Is there a bond in the 13qπ state of LiH³⁺?

An electron in ℝ³ has H = −½Δ − 3/r_A − 1/r_B in atomic units, with A and B fixed R apart. In ξ = (r_A+r_B)/R and η = (r_B−r_A)/R, the level that becomes 13q in the united atom, 13qπ, has axial angular momentum m = 1, no node in ξ and 11 nodes in η. With its energy E(R), does W = E + 3/R have a well, or dip under its limit at infinite R?

Bounds are rounded outwards (lower ones down, upper ones up), with the well's depth rounded down and distances after "good to" up. The percentage comes from the printed numbers.

The levels 2pπ, 3dπ, … differ only in η nodes and never cross. At large R the first 11 go to A's n = 2 to 10 and B's n = 2 to 3, so 13qπ ends at −9/242 on A, with n = 11 and parabolic numbers n₁ = 0, n₂ = 9. There W ≈ −0.03719 + 2/R − 99/(2R²) − 7381/(3R³) (uncertified), which repels at long range through the charges 1 and 2 of the fragments.

With E = −2p²/R², 2r_Ar_B(H−E) is the sum of X = −∂(ξ²−1)∂ + 1/(ξ²−1) + p²(ξ²−1) − 4Rξ on ξ > 1 and Y = −∂(1−η²)∂ + 1/(1−η²) + p²(1−η²) − 2Rη on |η| < 1. X's lowest eigenvalue α and Y's twelfth β grow with p and cancel at the level, so 13qπ lies above a trial energy exactly when α + β > 0 there. On Laguerre and Legendre series, X and Y are diagonal plus a sum of squares. Dropping the squares beyond a cut gives exact floors under α and β, and zeroing the coefficients beyond it gives ceilings.
An uncertified scan of the curve suggests three distances, and their energies the trial value W = −0.033, where p² = 1.5R + 0.0165R²:
R = 120, p² ≈ 417.60: α ≥ −423.1 and β ≥ 424.3, so α + β ≥ 1.2.
R = 140, p² ≈ 533.40: α ≤ −492.9 and β ≤ 491.6, so α + β ≤ −1.3.
R = 160, p² ≈ 662.40: α ≥ −562.8 and β ≥ 563.8, so α + β ≥ 1.
So W is under −0.033 at 140 but above it at 120 and 160, and has a minimum between. Shorter cuts at N Laguerre and L Legendre terms show how many that takes:
N | L | W(120) ≥ | W(140) ≤ | W(160) ≥ | well? | time
2 | 19 | −0.07005 | −0.02548 | −0.14368 | undecided | 20 ms
2 | 21 | −0.05531 | −0.02728 | −0.11005 | undecided | 20 ms
2 | 24 | −0.03835 | −0.03065 | −0.05701 | undecided | 20 ms
2 | 27 | −0.03645 | −0.03291 | −0.04671 | undecided | 20 ms
3 | 30 | −0.03284 | −0.03331 | −0.03282 | yes | 20 ms
4 | 33 | −0.03280 | −0.03331 | −0.03280 | yes | 20 ms

Closer triples narrow it. W(136) is at least 7.5×10⁻⁵ under W(134) and 6.8×10⁻⁵ under W(138). W(135.8) is at least 4.7×10⁻⁶ under W(135.6) and 2.0×10⁻⁶ under W(136). W(135.84) is at least 2.2×10⁻⁸ under W(135.82) and 5.6×10⁻⁸ under W(135.86). So a minimum lies within 0.02 of 135.84, where W ≤ −0.03345.

Here are more enclosures along 13qπ. The kinetic energy T, and W's slope, which the virial theorem gives as −(W+T)/R from unrounded values, are uncertified.
R | E | W + 9/242 | T | slope
82 | [−0.0660, −0.0659] | [0.0077, 0.0079] | 0.0565 | −0.00033
110 | [−0.0599, −0.0598] | [0.0045, 0.0047] | 0.0346 | −1.9×10⁻⁵
136 | [−0.0556, −0.0555] | [0.0036, 0.0038] | 0.0303 | 2.3×10⁻⁵
170 | [−0.0503, −0.0502] | [0.0045, 0.0047] | 0.0297 | 1.7×10⁻⁵
220 | [−0.0457, −0.0456] | [0.0051, 0.0053] | 0.0304 | 7.4×10⁻⁶
326 | [−0.0409, −0.0408] | [0.0054, 0.0056] | 0.0365 | −1.5×10⁻⁵

To cover the gaps between these points, note that the product RE falls as R grows, with slope −T. So a floor under E at R keeps W ≥ −0.035 inwards as far as (RE + 3)/(−0.035):
E(326) ≥ −0.0409 gives RW ≥ −10.3334, good to 296.
E(296) ≥ −0.0419 gives RW ≥ −9.4024, good to 269.
E(269) ≥ −0.043 gives RW ≥ −8.567, good to 245.
E(245) ≥ −0.0442 gives RW ≥ −7.829, good to 224.
E(224) ≥ −0.0454 gives RW ≥ −7.1696, good to 205.
E(205) ≥ −0.0468 gives RW ≥ −6.594, good to 189.
E(189) ≥ −0.0483 gives RW ≥ −6.1287, good to 176.
E(176) ≥ −0.0496 gives RW ≥ −5.7296, good to 164.
E(164) ≥ −0.0511 gives RW ≥ −5.3804, good to 154.
E(154) ≥ −0.0525 gives RW ≥ −5.085, good to 145.3.
In all, 22 steps reach 0, the shortest 6.0 long at R = 138. W ≥ −0.0338 takes 42 steps (0.8 s). W ≥ −0.0335 takes 72 steps (1.6 s).

So the least W for R ≤ 326 is in [−0.0335, −0.03345], a gap of 2.7% of the depth 0.00184 that comes next. Leaving the well outwards costs at least 0.00184 hartree, as W(326) ≥ −0.03161. Its bottom is at least 0.0036 above −9/242, so this well is only metastable.